Second-order bounds on the dipole moment μ_z of H₃CMg⁺

H₃CMg⁺ has C–Mg in that order along the threefold axis z, and one H in the yz plane. It has C–H = 1.10 Å, C–Mg = 2.10 Å and ∠HCMg = 106°. Ĥ is the Coulomb Hamiltonian of 6 electrons (14 more are frozen) in 10 orbitals: 2e⁴ 6a₁² of Hartree–Fock (RHF) in cc-pVDZ, and the 7 virtual combinations closest to the ANO-RCC-MB space. Its rounded integrals define a finite-basis problem, not the continuum one. Energies are in Eh, with totals counted from E(RHF) = −238.954 Eh. The Fock levels are 2e −0.724 (57% on C), 6a₁ −0.549 (57% on C), 7a₁ −0.215 (85% on Mg), 3e −0.117 (99% on Mg), 8a₁ 0.077 (65% on Mg), 9a₁ 0.465 (53% on H) and 4e 0.471 (57% on H). Percentages are uncertified weights of orbitals on sets of like atoms and, below, of vectors in excitations i → a of the RHF determinant (only the largest are listed).

ψ is the lowest of 2528 ¹A′ states (in Cs), and A is the dipole moment μ_z, Σqz over all charges q, about the centre of nuclear charge (in D). Operators are projected on these states. Enclose ⟨A⟩ in ψ with a width quadratic in the error of the trial states φ: Ritz vectors in the Hartree–Fock determinant's Krylov spaces. A sharp floor under the second level may be used. Bounds are rounded outwards. Widths are taken from the printed bounds; other table entries, intermediate steps and diagnostics use unrounded values.

As exceptions, shares of the width and ratios quoted in the text come from the printed numbers. The bound s on the sine of φ's angle to ψ is rounded up.

The one-electron matrix of A has the rounded eigenvalues −10.13, −4.87 (×2), −1.19, 5.21, 5.33 (×2), 7.15, 7.17 (×2), and the frozen electrons add −22.26. Filling the unrounded ones from either end with 3 pairs gives A₋ = −62.1 ≤ A ≤ A₊ = 20.8. The second ¹A′ level (81% 6a₁ → 7a₁), rounded down, is β = 0.094. A verified Cholesky factorization of Ĥ − β plus a rank-one term proves that only ψ lies below it (this step needs the whole matrix, and is not timed below). Let E and a be the means in φ, r = (Ĥ − E)φ, σ = ‖r‖ and f = (A − a)φ. By Temple and Eckart, the sine of φ's angle to ψ is at most s = σ/√(σ² + (β − E)²).

For x ⊥ φ, subtracting [Ĥ, |x⟩⟨φ| − |φ⟩⟨x|] from A leaves ⟨A⟩ unchanged since ψ is an eigenstate (the hypervirial theorem). In φ, the mean becomes a′ = a − 2⟨r, x⟩ and the spread ρ = ‖f − Kx‖, where K is Ĥ − E projected off φ. Splitting ψ along and across φ then puts ⟨A⟩ between a′ ∓ 2sρ + s²(A∓ − a′ ∓ 2σ‖x‖), and solving Kx ≈ f removes the term linear in s.

Krylov 12 has E = −0.0600 and σ = 0.004759, so s = 0.004759/√(0.004759² + 0.1540²) ≈ 0.0309. It has a = 5.0900, ‖f‖ = 6.339 and ⟨r, f⟩ = 0.00335. On f, K has mean 0.25383 and root mean square 0.32550, so the best multiple is x = (0.25383/0.32550²) f = 2.40 f, with ρ = 6.339×√(1 − (0.25383/0.32550)²) ≈ 3.97. With x minimizing ρ among m vectors f, Kf, …:
m | ms | ρ | ‖x‖ | a′ | 2sρ | lower | upper
0 | – | 6.34 | 0 | 5.0900 | 0.392 | 4.63 | 5.50
1 | 34 | 3.97 | 15.2 | 5.0740 | 0.245 | 4.76 | 5.34
2 | 70 | 2.95 | 22.6 | 5.0635 | 0.182 | 4.81 | 5.27
4 | 110 | 1.49 | 31.2 | 5.0539 | 0.0920 | 4.89 | 5.17
8 | 170 | 0.222 | 35.7 | 5.0511 | 0.0137 | 4.97 | 5.09
16 | 260 | 0.00203 | 35.9 | 5.0512 | 0.000125 | 4.986 | 5.067

At m = 16 the bounds are 5.0512 − 0.000125 − 0.000954×(67.15 + 0.34) and 5.0512 + 0.000125 + 0.000954×(15.75 + 0.34). The two terms in ρ are then 0.31% of the width, against 90% at m = 0. The last x is 83% 6a₁ → 7a₁ and 9.8% 6a₁² → 7a₁², and its largest contributions to a′ − a are −0.042 (6a₁ → 7a₁), 0.0099 (6a₁² → 7a₁²) and −0.0052 (6a₁² → 3e²).

Diagonalization gives 5.0511, from which these errors are counted. Each row uses the first m within 15% of its best width, and the last column divides its width by 1.19, the distance from RHF's 6.24 to the uncertified true 5.05 (A₋ or A₊ marks a bound no better than that):
φ | dimension | σ | s | error of a | of the last a′ | width at m = 0 | m used | lower | upper | relative width
RHF | 1 | 0.280 | 0.949 | 1.2 | −0.63 | 83 | 0 | A₋ | A₊ | 70
Krylov 2 | 2 | 0.0933 | 0.546 | 1.2 | 0.042 | 40 | 4 | −19 | 14 | 28
Krylov 4 | 4 | 0.0447 | 0.284 | 0.94 | 0.032 | 14 | 8 | −0.8 | 6.8 | 6.4
Krylov 6 | 6 | 0.0229 | 0.149 | 0.67 | 0.022 | 5.5 | 8 | 3.4 | 5.6 | 1.8
Krylov 8 | 8 | 0.0149 | 0.0967 | 0.37 | 0.0097 | 3.3 | 8 | 4.37 | 5.27 | 0.76
Krylov 12 | 12 | 0.00476 | 0.0309 | 0.039 | 0.00018 | 0.87 | 16 | 4.986 | 5.067 | 0.068
Krylov 16 | 16 | 0.000638 | 0.00415 | 0.0028 | 1.5×10⁻⁷ | 0.11 | 16 | 5.0498 | 5.0514 | 0.0013

For RHF the commutator gains less than 15%. From Krylov 2 to Krylov 16, s falls 130-fold, the plain width 360-fold and the corrected one 21000-fold. The RHF value, 6.24159, is first excluded by Krylov 6, and Krylov 16 proves that correlation in this space lowers ⟨A⟩ by 1.1901 to 1.1918 D. ⟨A⟩ is positive, as Krylov 6 is the first to prove. Of the uncertified shift, −1.19, changes of occupation (chiefly 2e −0.041, 6a₁ −0.096, 7a₁ +0.068, 8a₁ +0.020 and 4e +0.032) supply −0.72. The other −0.47 is off-diagonal, A_pq times the density matrix, with its largest terms from 6a₁–7a₁ (2×4.05×(−0.0977) ≈ −0.79) and 7a₁–8a₁ (2×3.82×0.0321 ≈ 0.25).

Changing C–Mg from 2.10 Å, with new orbitals, Krylov 16 gives:
C–Mg | RHF | range | s | m | ρ | a′ | lower | upper
1.80 Å | 6.05 | [−56.5, 18.4] | 0.0019 | 16 | 0.00059 | 4.97742 | 4.97720 | 4.97747
2.50 Å | 5.67 | [−69.7, 23.8] | 0.0096 | 16 | 0.0056 | 4.6552 | 4.6482 | 4.6571
2.80 Å | 4.82 | [−76, 26] | 0.014 | 16 | 0.0087 | 4.380 | 4.364 | 4.385
3.40 Å | 2.58 | [−89, 31] | 0.013 | 16 | 0.016 | 4.508 | 4.493 | 4.512

So ⟨A⟩ is higher at 2.10 Å than at any other value shown, and ⟨A⟩ is lower at 2.80 Å than at any other value shown.